Order of two Bloch levels at k = (0, 1/2, 1/2) in a body-centred orthorhombic lattice with space group I2₁2₁2₁

A particle in the infinite continuum has H = −∇² + V, with

V = 0.4 C₁ − 0.3 C₂ − 0.2 C₃ + 0.5 C₄
C₁ = cos x sin z
C₂ = sin y cos z
C₃ = cos 2z
C₄ = sin x cos y

The coordinates are the phases bᵢ·r of the conventional cell's reciprocal basis, so ∇² = ∂x² + 1.5∂y² + 0.5∂z², with energies in units of ħ²b₁²/2m. Reciprocal vectors G = (h, j, l) have integer entries with h + j + l even, and |G|² = h² + 1.5j² + 0.5l².

At Bloch vector k = (0, 1/2, 1/2), sector A is even under (x, y, z) → (x, −y, −z + π). Sector B is odd under (x, −y, −z + π). Bound their lowest levels, E_A and E_B, and Δ = E_B − E_A.

Bounds are rounded outwards (lower ones down, upper ones up). Percentages, and bounds on Δ for this V, come from the printed numbers.

Term by term V ≥ −(0.4×1 + 0.3×1 + 0.2×1 + 0.5×1) = −1.4, and subdividing the cell proves V ≥ v = −0.784.

Sector A has symmetrized waves of kinetic energy 0.5, 1.5, 1.5, …, of which 17 are needed.

function | kinetic energy t | mean square
f₁ = cos(y/2 + z/2) + sin(y/2 + z/2) | 0.5 | 1
f₂ = cos(x + y/2 − z/2) + sin(x − y/2 + z/2) | 1.5 | 1
f₃ = sin(x + y/2 − z/2) − cos(x − y/2 + z/2) | 1.5 | 1
f₄ = cos(y/2 − 3z/2) + sin(y/2 − 3z/2) | 1.5 | 1
f₅ = cos(x + y/2 + 3z/2) + sin(x − y/2 − 3z/2) | 2.5 | 1
f₆ = sin(x + y/2 + 3z/2) − cos(x − y/2 − 3z/2) | 2.5 | 1
f₇ = cos(3y/2 − z/2) − sin(3y/2 − z/2) | 3.5 | 1
f₈ = cos(y/2 + 5z/2) + sin(y/2 + 5z/2) | 3.5 | 1
f₉ = cos(2x + y/2 + z/2) − sin(2x − y/2 − z/2) | 4.5 | 1
f₁₀ = sin(2x + y/2 + z/2) + cos(2x − y/2 − z/2) | 4.5 | 1
f₁₁ = cos(x + 3y/2 + z/2) − sin(x − 3y/2 − z/2) | 4.5 | 1
f₁₂ = sin(x + 3y/2 + z/2) + cos(x − 3y/2 − z/2) | 4.5 | 1
f₁₃ = cos(x + y/2 − 5z/2) + sin(x − y/2 + 5z/2) | 4.5 | 1
f₁₄ = cos(3y/2 + 3z/2) − sin(3y/2 + 3z/2) | 4.5 | 1
f₁₅ = sin(2x + y/2 − 3z/2) + cos(2x − y/2 + 3z/2) | 5.5 | 1
f₁₆ = sin(x + 3y/2 − 3z/2) + cos(x − 3y/2 + 3z/2) | 5.5 | 1
f₁₇ = sin(2x + 3y/2 − z/2) − cos(2x − 3y/2 + z/2) | 7.5 | 1

C₁f₁ = (1/4) f₂ − (1/4) f₃ − (1/4) f₅ + (1/4) f₆
C₂f₁ = (1/4) f₁ + (1/4) f₄ − (1/4) f₇ − (1/4) f₁₄
C₃f₁ = (1/2) f₄ + (1/2) f₈
C₄f₁ = (1/4) f₂ + (1/4) f₃ − (1/4) f₁₁ + (1/4) f₁₂
Vf₁ = −0.075 f₁ + 0.225 f₂ + 0.025 f₃ − 0.175 f₄ − 0.1 f₅ + 0.1 f₆ + 0.075 f₇ − 0.1 f₈ − 0.125 f₁₁ + 0.125 f₁₂ + 0.075 f₁₄
C₁f₂ = (1/4) f₁ − (1/4) f₄ + (1/4) f₁₀ − (1/4) f₁₅
C₂f₂ = −(1/4) f₂ − (1/4) f₅ + (1/4) f₁₂ + (1/4) f₁₆
C₃f₂ = (1/2) f₅ + (1/2) f₁₃
C₄f₂ = (1/4) f₁ + (1/4) f₇ − (1/4) f₉ + (1/4) f₁₇
Vf₂ = 0.225 f₁ + 0.075 f₂ − 0.1 f₄ − 0.025 f₅ + 0.125 f₇ − 0.125 f₉ + 0.1 f₁₀ − 0.075 f₁₂ − 0.1 f₁₃ − 0.1 f₁₅ − 0.075 f₁₆ + 0.125 f₁₇

So f₁ has energy θ = 0.5 − 0.075 = 0.425, and squared couplings (after normalization) w₂ = 0.225² = 0.050625, w₃ = 0.025² = 0.000625, w₄ = 0.175² = 0.030625, w₅ = 0.1² = 0.01, w₆ = 0.1² = 0.01, w₇ = 0.075² = 0.005625, w₈ = 0.1² = 0.01, w₁₁ = 0.125² = 0.015625, w₁₂ = 0.125² = 0.015625 and w₁₄ = 0.075² = 0.005625. Orthogonal to f₁ and f₂, H ≥ t + v ≥ 1.5 − 0.784 = 0.716. So E = 0.293 is a lower bound if the Schur complement of H − E on f₁ and f₂ is nonnegative. Each other function lowers that by at most the product of its couplings over t + v − E, which leaves [[a, b], [b, c]], with
a = 0.132 − 0.03125/0.423 − 0.02/1.423 − 0.015625/2.423 − 0.036875/3.423 ≥ 0.0268
c = 1.282 − 0.01/0.423 − 0.000625/1.423 − 0.015625/2.423 − 0.04125/3.423 − 0.015625/4.423 − 0.015625/6.423 ≥ 1.2334
|b| = |0.225 − 0.0175/0.423 − 0.0025/1.423 − 0.009375/2.423 + 0.009375/3.423| ≤ 0.1808
As a > 0 and ac ≥ b², E_A ≥ 0.293. From above, f₁ + u f₂ has energy (0.425 + 0.45 u + 1.575 u²)/(1 + u²), and u = −0.19 gives E_A ≤ 0.383.

Sector B starts at t = 0.5, 1.5, 1.5, …, of which 17 are needed.

function | t | mean square
g₁ = cos(y/2 + z/2) − sin(y/2 + z/2) | 0.5 | 1
g₂ = cos(x + y/2 − z/2) − sin(x − y/2 + z/2) | 1.5 | 1
g₃ = sin(x + y/2 − z/2) + cos(x − y/2 + z/2) | 1.5 | 1
g₄ = cos(y/2 − 3z/2) − sin(y/2 − 3z/2) | 1.5 | 1
g₅ = cos(x + y/2 + 3z/2) − sin(x − y/2 − 3z/2) | 2.5 | 1
g₆ = sin(x + y/2 + 3z/2) + cos(x − y/2 − 3z/2) | 2.5 | 1
g₇ = cos(3y/2 − z/2) + sin(3y/2 − z/2) | 3.5 | 1
g₈ = cos(y/2 + 5z/2) − sin(y/2 + 5z/2) | 3.5 | 1
g₉ = cos(2x + y/2 + z/2) + sin(2x − y/2 − z/2) | 4.5 | 1
g₁₀ = sin(2x + y/2 + z/2) − cos(2x − y/2 − z/2) | 4.5 | 1
g₁₁ = cos(x + 3y/2 + z/2) + sin(x − 3y/2 − z/2) | 4.5 | 1
g₁₂ = sin(x + 3y/2 + z/2) − cos(x − 3y/2 − z/2) | 4.5 | 1
g₁₃ = cos(x + y/2 − 5z/2) − sin(x − y/2 + 5z/2) | 4.5 | 1
g₁₄ = cos(3y/2 + 3z/2) + sin(3y/2 + 3z/2) | 4.5 | 1
g₁₅ = sin(2x + y/2 − 3z/2) − cos(2x − y/2 + 3z/2) | 5.5 | 1
g₁₆ = sin(x + 3y/2 − 3z/2) − cos(x − 3y/2 + 3z/2) | 5.5 | 1
g₁₇ = sin(2x + 3y/2 − z/2) + cos(2x − 3y/2 + z/2) | 7.5 | 1

C₁g₁ = −(1/4) g₂ − (1/4) g₃ + (1/4) g₅ + (1/4) g₆
C₂g₁ = −(1/4) g₁ − (1/4) g₄ + (1/4) g₇ + (1/4) g₁₄
C₃g₁ = (1/2) g₄ + (1/2) g₈
C₄g₁ = −(1/4) g₂ + (1/4) g₃ + (1/4) g₁₁ + (1/4) g₁₂
Vg₁ = 0.075 g₁ − 0.225 g₂ + 0.025 g₃ − 0.025 g₄ + 0.1 g₅ + 0.1 g₆ − 0.075 g₇ − 0.1 g₈ + 0.125 g₁₁ + 0.125 g₁₂ − 0.075 g₁₄
C₁g₂ = −(1/4) g₁ + (1/4) g₄ + (1/4) g₁₀ − (1/4) g₁₅
C₂g₂ = (1/4) g₂ + (1/4) g₅ + (1/4) g₁₂ + (1/4) g₁₆
C₃g₂ = (1/2) g₅ + (1/2) g₁₃
C₄g₂ = −(1/4) g₁ − (1/4) g₇ + (1/4) g₉ + (1/4) g₁₇
Vg₂ = −0.225 g₁ − 0.075 g₂ + 0.1 g₄ − 0.175 g₅ − 0.125 g₇ + 0.125 g₉ + 0.1 g₁₀ − 0.075 g₁₂ − 0.1 g₁₃ − 0.1 g₁₅ − 0.075 g₁₆ + 0.125 g₁₇

Here θ = 0.5 + 0.075 = 0.575, and w₂ = 0.225² = 0.050625, w₃ = 0.025² = 0.000625, w₄ = 0.025² = 0.000625, w₅ = 0.1² = 0.01, w₆ = 0.1² = 0.01, w₇ = 0.075² = 0.005625, w₈ = 0.1² = 0.01, w₁₁ = 0.125² = 0.015625, w₁₂ = 0.125² = 0.015625 and w₁₄ = 0.075² = 0.005625. Keeping g₁ and g₂, with E = 0.486 below 1.5 − 0.784:
a = 0.089 − 0.00125/0.23 − 0.02/1.23 − 0.015625/2.23 − 0.036875/3.23 ≥ 0.0488
c = 0.939 − 0.01/0.23 − 0.030625/1.23 − 0.015625/2.23 − 0.04125/3.23 − 0.015625/4.23 − 0.015625/6.23 ≥ 0.8446
|b| = |−0.225 + 0.0025/0.23 + 0.0175/1.23 − 0.009375/2.23 + 0.009375/3.23| ≤ 0.2013
As a > 0 and ac ≥ b², E_B ≥ 0.486. From above, g₁ + u g₂ has energy (0.575 − 0.45 u + 1.425 u²)/(1 + u²), and u = 0.25 gives E_B ≤ 0.520.

So far 0.103 ≤ Δ ≤ 0.227, which already puts A lower. Now let P project on a sector's n functions of least kinetic energy, listed above or not. Ritz's upper bound ignores the rest. Schur's lower bound keeps the couplings to them, but lowers V to −0.784 among them. Aronszajn's lowers W = V + 0.784 ≥ 0 to WP(PWP)⁻¹PW, and also bounds the second level, which Temple's inequality needs.

sector | n | Ritz (upper) | Schur | Aronszajn | Temple | (upper − best lower)/splitting | time
A | 1 | 0.43 | 0.22 | 0.26 | −0.11 | 106% | 8 ms
A | 4 | 0.361 | 0.327 | 0.329 | 0.280 | 20% | 5 ms
A | 15 | 0.33735 | 0.33657 | 0.33660 | 0.33357 | 0.47% | 6 ms
A | 35 | 0.336697 | 0.336681 | 0.336681 | 0.336542 | 0.010% | 8 ms
A | 77 | 0.33668251 | 0.33668246 | 0.33668246 | 0.33668189 | 3.1×10⁻⁵% | 16 ms
B | 1 | 0.58 | 0.38 | 0.41 | −0.31 | 106% | 3 ms
B | 4 | 0.519 | 0.487 | 0.489 | 0.423 | 19% | 5 ms
B | 15 | 0.49688 | 0.49632 | 0.49633 | 0.49314 | 0.34% | 5 ms
B | 35 | 0.496414 | 0.496394 | 0.496394 | 0.496164 | 0.013% | 8 ms
B | 77 | 0.49639555 | 0.49639550 | 0.49639550 | 0.49639461 | 3.1×10⁻⁵% | 15 ms

Hence 0.15971299 ≤ Δ ≤ 0.15971309, and A is lower. Among all the levels at this k (uncertified), E_A is band 1 and E_B is band 2.

First-order perturbation theory gives Δ = 0.15. Second order gives 0.425 − 0.081875/1 − 0.02/2 − 0.015625/3 − 0.036875/4 ≈ 0.3187 for A, which is provably too low, by about 11% of |Δ|. For B it gives 0.575 − 0.051875/1 − 0.02/2 − 0.015625/3 − 0.036875/4 ≈ 0.4987, which is provably too high, by about 1.4% of |Δ|.

By Hellmann–Feynman, ⟨C⟩ is a level's slope in that term's amplitude. The means in the converged states are uncertified, and the last column is proved.

term | mean in f₁ | in state A | in g₁ | in state B | Δ without the term
C₁ | 0 | −0.10 | 0 | −0.13 | [0.166, 0.167]
C₂ | 1/4 | 0.33 | −1/4 | −0.20 | [−0.000001, 0.000001]
C₃ | 0 | 0.17 | 0 | 0.04 | [0.131, 0.132]
C₄ | 0 | −0.13 | 0 | −0.17 | [0.170, 0.171]